Ground-state bootstrap of a pair of quartic oscillators

On the whole of ℝ², with ħ = 1, H = ½(p_x² + p_y²) + V and
  V = (x⁴ + y⁴) − 0.5xy + 0.25(x + y).
Bound the ground energy E₀ on both sides.

Bounds, including derived ones, are rounded outwards (lower ones down, upper ones up). Widths and growth factors come from the printed numbers, and keep two significant digits.

Expanded, V = x⁴ + y⁴ − 0.5xy + 0.25x + 0.25y. The ground state is invariant under (x, y) → (y, x). The partial derivatives of V are
  V_x = 4x³ − 0.5y + 0.25
  V_y = 4y³ − 0.5x + 0.25
Stationarity, ⟨[H, O]⟩ = 0, gives
  O = xp_x: ⟨p_x²⟩ = 4⟨x⁴⟩ − 0.5⟨xy⟩ + 0.25⟨x⟩
  O = p_x: 4⟨x³⟩ − 0.5⟨y⟩ + 0.25 = 0
So E₀ = ⟨ε⟩, with ε = 3x⁴ + 3y⁴ − xy + 0.375x + 0.375y.

Every state has ⟨O†O⟩ ≥ 0, and the ground state also has ⟨O†[H, O]⟩ ≥ 0, as O cannot lower its energy. For O = ∂_x + W, with a polynomial W, these are ⟨P⟩ ≥ 0 and ⟨N⟩ ≥ 0, where
  P = xV_x + W² − W_x, N = ½V_xx − 2WV_x + 0.5|∇W|², and likewise in the other variables.

From below:
  O = ∂_x + 0.1 + 1.3x − 0.2y − 0.2x²: P₁ = 4.04x⁴ − 0.52x³ + 0.08x²y + 1.65x² − 1.02xy + 0.04y² + 0.91x − 0.04y − 1.29
  O = ∂_y + 0.1 − 0.2x + 1.3y − 0.2y²: P₂ = 4.04y⁴ + 0.08xy² − 0.52y³ + 0.04x² − 1.02xy + 1.65y² − 0.04x + 0.91y − 1.29
  ε − 0.5P₁ − 0.5P₂ = 0.98x⁴ + 0.98y⁴ + 0.26x³ − 0.04x²y − 0.04xy² + 0.26y³ − 0.845x² + 0.02xy − 0.845y² − 0.06x − 0.06y + 1.29
This equals 0.86 + vᵀGv, where the positive pivots of G's Gaussian elimination show that it is a sum of squares:
  v = (y², x², y, x, 1), G = [0.98, 0, 0.13, −0.02, −0.44; 0, 0.98, −0.02, 0.13, −0.44; 0.13, −0.02, 0.035, 0.01, −0.03; −0.02, 0.13, 0.01, 0.035, −0.03; −0.44, −0.44, −0.03, −0.03, 0.43], pivots ≈ 0.98, 0.98, 0.017, 0.0038, 0.012
Hence E₀ ≥ 0.86.

From above:
  O = ∂_x + 2.6x: N₃ = −20.8x⁴ + 6x² + 2.6xy − 1.3x + 3.38
  O = ∂_y + 2.6y: N₄ = −20.8y⁴ + 2.6xy + 6y² − 1.3y + 3.38
  −ε − 0.2N₃ − 0.2N₄ + 0.1V_x + 0.1V_y = 1.16x⁴ + 1.16y⁴ + 0.4x³ + 0.4y³ − 1.2x² − 0.04xy − 1.2y² − 0.165x − 0.165y − 1.302
This equals −2.1 + vᵀGv:
  v = (y², x², y, x, 1), G = [1.16, 0, 0.2, 0, −0.65; 0, 1.16, 0, 0.2, −0.65; 0.2, 0, 0.1, −0.02, −0.0825; 0, 0.2, −0.02, 0.1, −0.0825; −0.65, −0.65, −0.0825, −0.0825, 0.798], pivots ≈ 1.2, 1.2, 0.066, 0.059, 0.031
Hence E₀ ≤ 2.1.

Give weight 1 to x and y and weight 2 to each momentum. Both conditions, for all O up to a total weight, and stationarity, for products of two such O, form a semidefinite program in the moments. Its least and greatest ⟨H⟩ bound E₀, and its duals are checked exactly. The width between the bounds is relative to the zero-point energy, E₀ − min V ≈ 1.56.

constraints | free moments | lower | upper | width | seconds
⟨V⟩ with position moments only | 8 | −0.2501 | none | — | 0.02
weight 2, without ⟨O†[H, O]⟩ ≥ 0 | 7 | 0.91 | none | — | 0.02
weight 2 (8 operators) | 10 | 0.91 | 1.95 | 0.67 | 0.04
weight 3 (16 operators) | 20 | 1.3006 | 1.352 | 0.033 | 0.08
weight 4 (30 operators) | 30 | 1.305297 | 1.30619 | 5.7×10⁻⁴ | 0.2
weight 5 (50 operators) | 48 | 1.30531821 | 1.3053196 | 8.9×10⁻⁷ | 0.8
weight 6 (80 operators) | 65 | 1.30531826 | 1.30531828 | 1.3×10⁻⁸ | 3

Trial states give E₀ ≤ 1.3112 (Hartree product) and E₀ ≤ 1.30531827 (44 oscillator states a variable). The bootstrap's upper bound passes the first at weight 4.

With constraints left out at weight 4, each bound's distance from the opposite end of the best interval, [1.30531826, 1.30531827], grows by the factor in brackets:

restriction | lower | upper
no product of two momenta | 1.30513 (×8.9) | 1.3064 (×1.2)
no O above weight 2 mixes variables | 1.305253 (×3.1) | 1.3065 (×1.4)
⟨O†O⟩ only without momenta | 1.00 (×14000) | 1.44 (×150)
⟨O†[H, O]⟩ ≥ 0 only to weight 3, stationarity kept | 1.3013 (×190) | 1.352 (×54)
⟨O†O⟩ only to weight 3 | 1.3015 (×180) | 1.322 (×19)

The same constraints bound other means. The further columns are uncertified.

mean of | certified at weight 4 | a loose optimum at weight 2, without ⟨O†[H, O]⟩ ≥ 0 | Hartree product state
x | [−0.09883, −0.09814] | −0.057 | −0.099
x² | [0.29580, 0.29665] | 0.41 | 0.29
xy | [0.03280, 0.03325] | 0.066 | 0.0098
x⁴ | [0.23533, 0.23556] | 0.17 | 0.23
p_x² | [0.90028, 0.90098] | 0.64 | 0.90

O = x − y + 0.03x² − 0.03y² − 0.08x³ − 0.01x²y + 0.01xy² + 0.08y³ has zero mean, ⟨O[H, O]⟩ ≤ 0.8675 and ⟨O²⟩ ≥ 0.4599, so E₁ − E₀ ≤ 1.887 (diagonalization gives 1.594). The variance of x is at least 0.286, so the dipole sum rule makes its polarizability at least 4 × 0.286² ≥ 0.327. The harmonic approximation min V + ½Σω, with min V ≈ −0.25 and ω ≈ 1.58, 1.87, gives 1.475, which is provably too high.